Ground-state bootstrap of three coupled Kerr oscillators with one-photon driving

Bosonic modes a, b and c have, with no cut-off on the number of quanta,
  H = a†²a² − 3a†a − 3(a† + a) + b†²b² − 3b†b − 3(b† + b) + c†²c² − 3c†c − 3(c† + c) + 0.25(a†b†a + a†ab) + 0.25(a†c†a + a†ac).
Bound its lowest eigenvalue E₀ on both sides.

Bounds, including derived ones, are rounded outwards (lower ones down, upper ones up). Widths and growth factors come from the printed numbers, and keep two significant digits.

Means are taken in a ground state, averaged over (b, c) → (c, b) and complex conjugation, so they are real. The equations of motion are
  [a, H] = 2a†a² + 0.25b†a + 0.25ab + 0.25c†a + 0.25ac − 3a − 3
  [b, H] = 2b†b² + 0.25a†a − 3b − 3
  [c, H] = 2c†c² + 0.25a†a − 3c − 3
Stationarity, ⟨[O, H]⟩ = 0, gives
  O = a: 2⟨a†a²⟩ + 0.25⟨ab⟩ + 0.25⟨b†a⟩ + 0.25⟨ac⟩ + 0.25⟨c†a⟩ − 3⟨a⟩ − 3 = 0
  O = b: 2⟨b†b²⟩ + 0.25⟨a†a⟩ − 3⟨b⟩ − 3 = 0
  O = a²: 4⟨a†a³⟩ + 0.5⟨a²b⟩ + 0.5⟨b†a²⟩ + 0.5⟨a²c⟩ + 0.5⟨c†a²⟩ − 4⟨a²⟩ − 6⟨a⟩ = 0
  O = a†b: −2⟨a†b†a²⟩ + 2⟨b†²ab⟩ + 0.25⟨a†a²⟩ − 0.25⟨b†ab⟩ − 0.25⟨b†²a⟩ − 0.25⟨b†ac⟩ − 0.25⟨b†c†a⟩ − 3⟨a⟩ + 3⟨b⟩ = 0
  O = ab: 2⟨a†a²b⟩ + 2⟨b†ab²⟩ + 0.25⟨a†a²⟩ + 0.25⟨ab²⟩ + 0.25⟨b†ab⟩ + 0.25⟨abc⟩ + 0.25⟨c†ab⟩ − 6⟨ab⟩ − 2.75⟨a⟩ − 3⟨b⟩ = 0
No operator lowers the ground energy, so ⟨O†[H, O]⟩ ≥ 0:
  O = a: −2⟨a†²a²⟩ − 0.5⟨a†ab⟩ − 0.5⟨a†ac⟩ + 3⟨a†a⟩ + 3⟨a⟩ ≥ 0
  O = a†: 2⟨a†²a²⟩ + 0.5⟨a†ab⟩ + 0.5⟨a†ac⟩ + ⟨a†a⟩ − 3⟨a⟩ + 0.5⟨b⟩ + 0.5⟨c⟩ − 3 ≥ 0
  O = b: −2⟨b†²b²⟩ − 0.25⟨a†ab⟩ + 3⟨b†b⟩ + 3⟨b⟩ ≥ 0
  O = b†: 2⟨b†²b²⟩ + 0.25⟨a†ab⟩ + ⟨b†b⟩ − 3⟨b⟩ − 3 ≥ 0
  O = a†a: 3⟨a⟩ ≥ 0
  O = a†b: 2⟨a†²b†a²b⟩ − 2⟨a†b†²ab²⟩ − 0.25⟨a†²a²b⟩ + 0.5⟨a†b†ab²⟩ + 0.5⟨a†b†abc⟩ + 4⟨a†b†ab⟩ − 2⟨b†²b²⟩ + 2.5⟨a†ab⟩ − 3⟨b†ab⟩ + 0.5⟨b†b²⟩ + 0.5⟨b†bc⟩ + 3⟨b⟩ ≥ 0

By themselves, squares O†O with O above degree 2 add nothing, since their leading terms can't cancel. They count in the rows that impose both ⟨O†O⟩ ≥ 0 and ⟨O†[H, O]⟩ ≥ 0. The table has the least and greatest ⟨H⟩ that the constraints allow, for all O up to a degree, from exactly checked semidefinite duals. The width between them is relative to 2.98, the best upper bound's gain over the best coherent state, whose energy is about −28.904.

constraints | free moments | lower | upper | width | seconds
squares only | 64 | −31.891 | none | — | 0.2
both, degree 2 | 113 | −31.891 | −28.93 | 0.99 | 0.6
both, degree 3 | 416 | −31.879288 | −31.8777 | 5.3×10⁻⁴ | 46

A trial state with 18 oscillator states a mode gives E₀ ≤ −31.879270. With constraints left out at degree 3, each bound's distance from the opposite end of the best interval, [−31.879288, −31.879270], grows by the factor in brackets:

restriction | lower | upper
O above degree 2 only annihilates | −31.8854 (×340) | −31.57 (×190)
O above degree 2 has at most one creation operator | −31.8823 (×170) | −31.72 (×100)
no O above degree 2 mixes modes | −31.87949 (×12) | −31.865 (×9.0)
⟨O†[H, O]⟩ ≥ 0 only to degree 2, stationarity kept | −31.88020 (×52) | −31.821 (×37)
⟨O†O⟩ only to degree 2 | −31.8847 (×300) | −31.822 (×36)

With ⟨H⟩ at most the trial state's energy, the constraints bound other means, beside uncertified values.

mean of | certified at degree 3 | an optimum with squares only
a†a | [2.09658, 2.09660] | 2.10
b†b | [2.63229, 2.63235] | 2.63
a†²a² | [3.23694, 3.23700] | 3.24
a† + a | [2.77307, 2.77309] | 2.77
a†² + a² | [3.09326, 3.09330] | 3.09
a†b + b†a | [4.26802, 4.26809] | 4.26
a†b† + ab | [4.19256, 4.19264] | 4.19
a†b†ab | [5.49001, 5.49015] | 5.50

The best coherent state, rounded to a = 1.4, b = 1.5 and c = 1.5, gives E₀ ≤ −28.873. The ratio ⟨a†²a²⟩/⟨a†a⟩² is in [0.7363, 0.7365], so the number distribution is narrower than Poisson's. The variance of a + a† is in [0.5963, 0.5966], below the vacuum's 1. The covariance of a†a and b†b is negative, in [−0.02898, −0.02865].